# Second-order perturbation theory made rigorous with dressed annihilators: one C–Cl σ bond and two lone pairs of the molecule O=C(Cl)Cl

The molecule CCl₂O (SMILES O=C(Cl)Cl, with its heavy atoms numbered from the left). Bond lengths in Å: C–Cl3 1.73. We keep 6 electrons in 4 localized RHF/6-31G* orbitals, and freeze the other 42. Filled in the mean field: 1 = s(Cl3), 2 = σ(C–Cl3), 3 = p(Cl3). Empty: 4 = σ*(C–Cl3).

H = Σ h_pq E_pq + ½ Σ (pq|rs) (E_pq E_rs − δ_qr E_ps), where E_pq = a†_p↑ a_q↑ + a†_p↓ a_q↓. It is defined by these rounded integrals, in units of 5 millihartree, with h_pq = h_qp and (pq|rs) = (qp|rs) = (rs|pq). Any others are zero.
h11 = −667, h22 = −642, h33 = −567, h44 = −443, h12 = −56, h14 = 21, h24 = 57
(11|11) = 123, (11|22) = 81, (11|33) = 105, (11|44) = 80, (22|22) = 134, (22|33) = 88, (22|44) = 112, (33|33) = 106, (33|44) = 80, (44|44) = 105
(12|12) = 5, (13|13) = 21, (14|14) = 9, (23|23) = 6, (24|24) = 27, (34|34) = 4
(11|12) = −2, (11|14) = 7, (11|24) = −20, (22|12) = 9, (22|14) = −14, (22|24) = 6, (33|12) = 5, (33|14) = −3, (33|24) = −16, (44|12) = 4, (44|14) = −9, (44|23) = −1, (44|24) = 10
(12|14) = −6, (12|24) = −3, (13|23) = 5, (13|34) = −4, (14|24) = −2, (23|34) = −4

Proved bounds are rounded outwards, and the gaps between them come from the printed numbers. Means, estimates and other approximate numbers below are rounded one at a time, so a list of them can miss its exact total in the last digit, and one that shows as zero may just be small.

The aim is to bound the lowest energy E of 6 electrons from below. The plan, which follows Hastings, is to square operators that annihilate the ground state to first order in the repulsion. Write E12 for E_pq with p = 1 and q = 2, n1 = E11, T12 = E12 + E21, a1 = a_1↑ and |A|² = A†A.

## Normal order about the mean field

The mean-field determinant Φ = |2220⟩ has the energy −2357, which is worked out below. Let i and j run over its filled orbitals and a and b over its empty ones, and count holes and excited electrons by x1 = 2 − n1, x2 = 2 − n2, x3 = 2 − n3 and x4 = n4. Then
H = −2357 + F + V + V† + W,
where V = ½ Σ (ia|jb) E_ai E_bj excites two electrons:
V = 4.5 E41² − 2 E41E42 + 13.5 E42² + 2 E43²
W is the rest of the repulsion, written with operators X_pq (p ≤ q) that give zero on Φ: the de-excitations E_ia, the T_ij and T_ab, and δn_p, which is n_p less its value in Φ. It is Σ (pq|rs) X_pq† X_rs, with a factor ½ on each term in which neither X is a de-excitation. That leaves a one-electron operator F. It is the Fock operator, measured from Φ,
198 x1 + 181 x2 + 102 x3 + 61 x4 − 44 T12 + T14 + T24
less the self-repulsion that W gives to a single hole or excited electron, which is ½ Σ_k (ik|kj) or ½ Σ_c (ac|cb), summed over the orbitals on its own side:
F = 123.5 x1 + 108.5 x2 + 35.5 x3 + 8.5 x4 − 38 T12 + T14 + T24

## A trial state

H is small enough to diagonalize numerically, so we use the ground state and its energy to choose a short trial state, allowing up to seven configurations and 26 determinants in all. For an upper bound, mix these configurations, where |↑↓22⟩ means a†_1↑ a†_2↓ a†_3↑ a†_3↓ a†_4↑ a†_4↓ acting on the vacuum, and so on:
φ1 = |2220⟩
φ2 = |2022⟩
φ3 = |↑↓22⟩ − |↓↑22⟩
φ4 = |0222⟩
The determinant |2220⟩ has the energy −2·667 − 2·642 − 2·567 + 123 + 134 + 106 + 4·81 + 4·105 + 4·88 − 2·5 − 2·21 − 2·6 = −2357. By the Slater–Condon rules, the lower triangle of ⟨φi|H + 2357|φj⟩ is
φ1: 0
φ2: 27, 329
φ3: 4, −86, 688
φ4: 9, 5, −64, 444
Take ψ = 50 φ1 − 4 φ2 − φ3 − φ4. Then ⟨ψ|H + 2357|ψ⟩ = −6480 and ⟨ψ|ψ⟩ = 2519, so E ≤ −2357 − 6480/2519 ≤ −2359.57.

For comparison, second-order perturbation theory lowers the energy by Σ (ia|jb)(2 (ia|jb) − (ib|ja))/(ε_a + ε_b − ε_i − ε_j). With the diagonal of the Fock matrix as ε, and one term for each set of orbitals, that is 81/518 + 8/501 + 729/484 + 16/326 ≈ 1.73. It is an estimate, and not a bound in either direction.

## Dropping the rest of the repulsion

W gives zero on Φ, so dropping it costs nothing at first order. But it has to be nonnegative, and the factor ½, or the rounding of the integrals, can spoil that. Here T12² has the coefficient 2.5, |E14|² has 9 and each of their cross terms −6, whose square is more than the product. Add a little of some |X|², and pay for that out of F, using |E_ia|² ≤ x_i + x_a, δn_p² ≤ 2 x_p, and T_pq² ≤ 2 x_p + 2 x_q for two filled or two empty orbitals. Where W has some to spare, it can give to F instead, because an integer q has q² ≥ ±q. We tune these amounts numerically for the best bound, together with the weights of the squares in the next section.

Since the δn add up to zero, δn4 can be eliminated, and an exact Cholesky factorization of the coefficients then shows that
W + 12 δn1² + 2.9 δn3² + 2.3 δn4² + 0.8 T12² + 5.2|E14|² + 0.9 T23² + 2.2|E24|² + |E34|² − 6.3 δn2² ≥ 0.
The terms after W are at most 30.8 x1 − 0.7 x2 + 8.6 x3 + 13 x4, which comes out of F.

## Dressing the annihilators

To first order the ground state is (1 − ½ Σ t_iajb E_ai E_bj) Φ, for some amplitudes t. To that order it is annihilated by a_a + θ_a and by a_i† + θ_i, where
θ_a = Σ t_iajb a_i E_bj (summed over i, j, b) and θ_i = −Σ t_iajb a_a† E_bj (summed over a, j, b).
Square each of these with a weight w_p, and add its partner w_p |θ_p†|², and the same for spin down. The squares contain w_p x_p, which comes out of F. Their cross terms add up to exactly V + V† if
t_iajb = (ia|jb)/(w_i + w_a + w_j + w_b).
What remains is the anticommutator w_p (θ†θ + θθ†), in which the partner has cancelled the terms with six fermion operators. To bound it, expand θ = Σ c_m m, where each m is a different product of three operators that create holes or excited electrons. Each m†m + mm† is at most 1. If m and m′ have no factor in common, m† anticommutes with m′. If they share one or two factors, their cross terms are at most ½ |c c′| or |c c′| times the number of holes and excited electrons in the spin orbitals that they don't share.

The constants add up to the second-order formula with w_a in place of ε_a and −w_i in place of ε_i, so the weights should be as large as F allows. Its coefficients of x, after paying for W, are (92.7, 109.2, 26.9, −4.5). There are as many holes as excited electrons, so a chemical potential can move any amount from one side to the other. Only the sums w_i + w_a matter, and the tightest limit is about w3 + w4 ≤ 22.4. It can be worth exceeding a limit, but then the leftover one-electron operator goes negative, and that is paid for below. To avoid that, some must also be kept back for the cross terms, and a term b T_pq between two filled or two empty orbitals needs the amounts kept back from them to have a product of about b² or more. We alternate between tuning and adjusting what is kept back for the cross terms, and stop after three adjustments. Tuning the weights numerically, together with the changes to W, gives
w1 = 25, w2 = 62, w3 = 10, w4 = 10
The second-order formula then gives 81/70 + 8/107 + 729/144 + 16/40 ≈ 6.69.
With Σ for the sum over the two spins, and rounding up,
θ1 = −(9/70) a4†E41 + (2/107) a4†E42
25 Σ (θ1†θ1 + θ1θ1†) ≤ 0.85 + 0.07 x1 + 0.07 x2
θ2 = (2/107) a4†E41 − (27/144) a4†E42
62 Σ (θ2†θ2 + θ2θ2†) ≤ 4.41 + 0.22 x1 + 0.22 x2
θ3 = −(4/40) a4†E43
10 Σ (θ3†θ3 + θ3θ3†) ≤ 0.2
θ4 = (9/70) a1E41 − (2/107) a1E42 − (2/107) a2E41 + (27/144) a2E42 + (4/40) a3E43
10 Σ (θ4†θ4 + θ4θ4†) ≤ 1.25 + 0.51 x1 + 0.57 x2 + 0.36 x3

Subtracting all this leaves the one-electron operator
66.9 x1 + 46.34 x2 + 16.54 x3 − 14.5 x4 − 38 T12 + T14 + T24
It is zero in Φ. Filling the lowest eigenvectors of its matrix, with their eigenvalues bounded in exact arithmetic, shows that it is never below −0.08. Hence
E ≥ −2357 − 0.85 − 4.41 − 0.2 − 1.25 − 0.08 = −2363.79

The lower bound is at most 4.22 below the upper bound. Evaluating each nonnegative part in ψ shows where that slack lies.

| part | slack |
| --- | --- |
| the squares of the dressed operators | 2.87 |
| their partners | 0.04 |
| the bounds on the anticommutators | 0.04 |
| the dropped W, and the bounds on the terms added to it | 0.98 |
| the leftover one-electron operator | 0.29 |

We also tried keeping parts of |E14|² and |E24|² back from W and dressing them too, but tuning showed that little or nothing is worth keeping, so we stay with the simpler proof. For such a try we roughly estimate each de-excitation's gain, and take up to four, in the order of their orbitals, from those whose estimates are over 8% of the largest.

## Result

So −2363.79 ≤ E ≤ −2359.57 is proved for this Hamiltonian. The window is 4.22 wide (about 21 millihartree), against the 2.57 by which the upper bound lies below the mean-field determinant. Diagonalizing in floating point gives E ≈ −2359.66, which isn't part of the proof.

# The same method for one C–N σ bond and one C–O σ bond of the molecule O=C(F)NO with its F–C–N–O5 dihedral at 120°

The molecule CH₂FNO₂ (SMILES O=C(F)NO, with its heavy atoms numbered from the left), turned about its C–N bond so that the dihedral F–C–N–O5 is 120° (from 180°). Bond lengths in Å: O1–C 1.19; C–N 1.33. We keep 4 electrons in 4 localized RHF/6-31G* orbitals, and freeze the other 36. Filled in the mean field: 1 = σ(O1–C), 2 = σ(C–N). Empty: 3 = σ*(C–N), 4 = σ*(O1–C).

H = Σ h_pq E_pq + ½ Σ (pq|rs) (E_pq E_rs − δ_qr E_ps), where E_pq = a†_p↑ a_q↑ + a†_p↓ a_q↓. It is defined by these rounded integrals, in units of 5 millihartree, with h_pq = h_qp and (pq|rs) = (qp|rs) = (rs|pq). Any others are zero.
h11 = −610, h22 = −545, h33 = −287, h44 = −274, h12 = −19, h13 = −2, h14 = 10, h23 = −25, h24 = 5, h34 = 21
(11|11) = 185, (11|22) = 82, (11|33) = 90, (11|44) = 156, (22|22) = 166, (22|33) = 145, (22|44) = 88, (33|33) = 140, (33|44) = 95, (44|44) = 143
(12|12) = 1, (13|13) = 3, (14|14) = 34, (23|23) = 33, (24|24) = 3, (34|34) = 6
(11|12) = −1, (11|13) = −5, (11|14) = 18, (11|23) = 18, (11|24) = −6, (11|34) = −1, (22|12) = 1, (22|13) = 5, (22|14) = −14, (22|23) = −9, (22|24) = 5, (22|34) = −2, (33|13) = 3, (33|14) = −15, (33|23) = −4, (33|24) = 4, (33|34) = −1, (44|12) = −1, (44|13) = −4, (44|14) = 11, (44|23) = 18, (44|24) = −4
(12|13) = 1, (12|14) = −2, (12|23) = 2, (12|24) = −1, (12|34) = −2, (13|14) = −1, (13|23) = −1, (13|24) = −1, (13|34) = −3, (14|23) = −5, (14|24) = −2, (14|34) = −2, (23|24) = −2, (23|34) = 3, (24|34) = 3

The aim is to bound the lowest energy E of 4 electrons from below.

## Normal order about the mean field

The mean-field determinant Φ = |2200⟩ has the energy −1633, which is worked out below. Let i and j run over its filled orbitals and a and b over its empty ones, and count holes and excited electrons by x1 = 2 − n1, x2 = 2 − n2, x3 = n3 and x4 = n4. Then
H = −1633 + F + V + V† + W,
where V = ½ Σ (ia|jb) E_ai E_bj excites two electrons:
V = 1.5 E31² − E31E41 − E31E32 − E31E42 + 17 E41² − 5 E41E32 − 2 E41E42 + 16.5 E32² − 2 E32E42 + 1.5 E42²
W is the rest of the repulsion, written with operators X_pq (p ≤ q) that give zero on Φ: the de-excitations E_ia, the T_ij and T_ab, and δn_p, which is n_p less its value in Φ. That leaves a one-electron operator F. It is the Fock operator, measured from Φ,
262 x1 + 216 x2 + 147 x3 + 177 x4 − 19 T12 + T13 + T14 + T23 + 18 T34
less the self-repulsion that W gives to a single hole or excited electron, which is ½ Σ_k (ik|kj) or ½ Σ_c (ac|cb), summed over the orbitals on its own side:
F = 169 x1 + 132.5 x2 + 74 x3 + 102.5 x4 − 19 T12 + T13 + T14 + T23 + 18.5 T34

## A trial state

H is small enough to diagonalize numerically, so we use the ground state and its energy to choose a short trial state, allowing up to seven configurations and 26 determinants in all. For an upper bound, mix these configurations, where |20↑↓⟩ means a†_1↑ a†_1↓ a†_3↑ a†_4↓ acting on the vacuum, and so on:
φ1 = |2200⟩
φ2 = |2020⟩
φ3 = |0202⟩
φ4 = |↑↑↓↓⟩ − |↑↓↑↓⟩ − |↓↑↓↑⟩ + |↓↓↑↑⟩
φ5 = |20↑↓⟩ − |20↓↑⟩
φ6 = |↑↓02⟩ − |↓↑02⟩
The determinant |2200⟩ has the energy −2·610 − 2·545 + 185 + 166 + 4·82 − 2·1 = −1633. By the Slater–Condon rules, the lower triangle of ⟨φi|H + 1633|φj⟩ is
φ1: 0
φ2: 33, 518
φ3: 34, 0, 650
φ4: −18, −16, −16, 2534
φ5: −4, 38, 0, 36, 1186
φ6: 4, 0, −36, −36, 2, 1214
Take ψ = 200 φ1 − 13 φ2 − 10 φ3 + φ4 + φ5 − φ6. Then ⟨ψ|H + 1633|ψ⟩ = −161356 and ⟨ψ|ψ⟩ = 40277, so E ≤ −1633 − 161356/40277 ≤ −1637.00.

For comparison, second-order perturbation theory lowers the energy by Σ (ia|jb)(2 (ia|jb) − (ib|ja))/(ε_a + ε_b − ε_i − ε_j). With the diagonal of the Fock matrix as ε, and one term for each set of orbitals, that is 9/818 + 2/848 + 2/772 + 84/802 + 1156/878 + 8/832 + 1089/726 + 8/756 + 9/786 ≈ 2.97.

## Dropping the rest of the repulsion

W gives zero on Φ, so dropping it costs nothing at first order. But it has to be nonnegative, and the factor ½, or the rounding of the integrals, can spoil that. Add a little of some |X|², and pay for that out of F, using |E_ia|² ≤ x_i + x_a, δn_p² ≤ 2 x_p, and T_pq² ≤ 2 x_p + 2 x_q for two filled or two empty orbitals. Where W has some to spare, it can give to F instead, because an integer q has q² ≥ ±q.

Since the δn add up to zero, δn4 can be eliminated, and an exact Cholesky factorization of the coefficients then shows that
W + 0.8 δn3² + 1.6 δn4² + 1.1 T12² + 5.2|E13|² + 0.1|E14|² + 4|E24|² + 0.3 T34² − 6.2 δn1² − 5.5 δn2² ≥ 0.
The terms after W are at most 1.3 x1 + 0.7 x2 + 7.4 x3 + 7.9 x4, which comes out of F.

## Dressing the annihilators

The constants add up to the second-order formula with w_a in place of ε_a and −w_i in place of ε_i, so the weights should be as large as F allows. Its coefficients of x, after paying for W, are (167.7, 131.8, 66.6, 94.6). Only the sums w_i + w_a matter, and the tightest limit is about w2 + w3 ≤ 198.4. It can be worth exceeding a limit, but then the leftover one-electron operator goes negative, and that is paid for below. Tuning the weights numerically, together with the changes to W, gives
w1 = 117, w2 = 81, w3 = 81, w4 = 92
The second-order formula then gives 9/396 + 2/407 + 2/360 + 84/371 + 1156/418 + 8/382 + 1089/324 + 8/335 + 9/346 ≈ 6.46.
With Σ for the sum over the two spins, and rounding up,
θ1 = −(3/396) a3†E31 + (1/407) a3†E41 + (1/360) a3†E32 + (1/371) a3†E42 + (1/407) a4†E31 − (34/418) a4†E41 + (5/371) a4†E32 + (2/382) a4†E42
117 Σ (θ1†θ1 + θ1θ1†) ≤ 1.65 + 0.21 x1 + 0.24 x2 + 0.32 x3 + 0.3 x4
θ2 = (1/360) a3†E31 + (5/371) a3†E41 − (33/324) a3†E32 + (2/335) a3†E42 + (1/371) a4†E31 + (2/382) a4†E41 + (2/335) a4†E32 − (3/346) a4†E42
81 Σ (θ2†θ2 + θ2θ2†) ≤ 1.76 + 0.19 x1 + 0.17 x2 + 0.34 x3 + 0.35 x4
θ3 = (3/396) a1E31 − (1/407) a1E41 − (1/360) a1E32 − (1/371) a1E42 − (1/360) a2E31 − (5/371) a2E41 + (33/324) a2E32 − (2/335) a2E42
81 Σ (θ3†θ3 + θ3θ3†) ≤ 1.75 + 0.27 x1 + 0.26 x2 + 0.18 x3 + 0.2 x4
θ4 = −(1/407) a1E31 + (34/418) a1E41 − (5/371) a1E32 − (2/382) a1E42 − (1/371) a2E31 − (2/382) a2E41 − (2/335) a2E32 + (3/346) a2E42
92 Σ (θ4†θ4 + θ4θ4†) ≤ 1.31 + 0.3 x1 + 0.31 x2 + 0.18 x3 + 0.16 x4

Subtracting all this leaves the one-electron operator
49.73 x1 + 49.82 x2 − 15.42 x3 + 1.59 x4 − 19 T12 + T13 + T14 + T23 + 18.5 T34
It is zero in Φ. Filling the lowest eigenvectors of its matrix, with their eigenvalues bounded in exact arithmetic, shows that it is never below −0.18. Hence
E ≥ −1633 − 1.65 − 1.76 − 1.75 − 1.31 − 0.18 = −1639.65

The lower bound is at most 2.65 below the upper bound.

| part | slack |
| --- | --- |
| the squares of the dressed operators | 1.01 |
| their partners | 0.02 |
| the bounds on the anticommutators | 0.04 |
| the dropped W, and the bounds on the terms added to it | 0.87 |
| the leftover one-electron operator | 0.70 |
| rounding of the total and of the rows above | 0.01 |

We also tried keeping parts of |E14|² and |E23|² back from W and dressing them too, but tuning showed that little or nothing is worth keeping, so we stay with the simpler proof.

## Result

So −1639.65 ≤ E ≤ −1637.00 is proved for this Hamiltonian. The window is 2.65 wide (about 13 millihartree), against the 4 by which the upper bound lies below the mean-field determinant. Diagonalizing in floating point gives E ≈ −1637.10, which isn't part of the proof.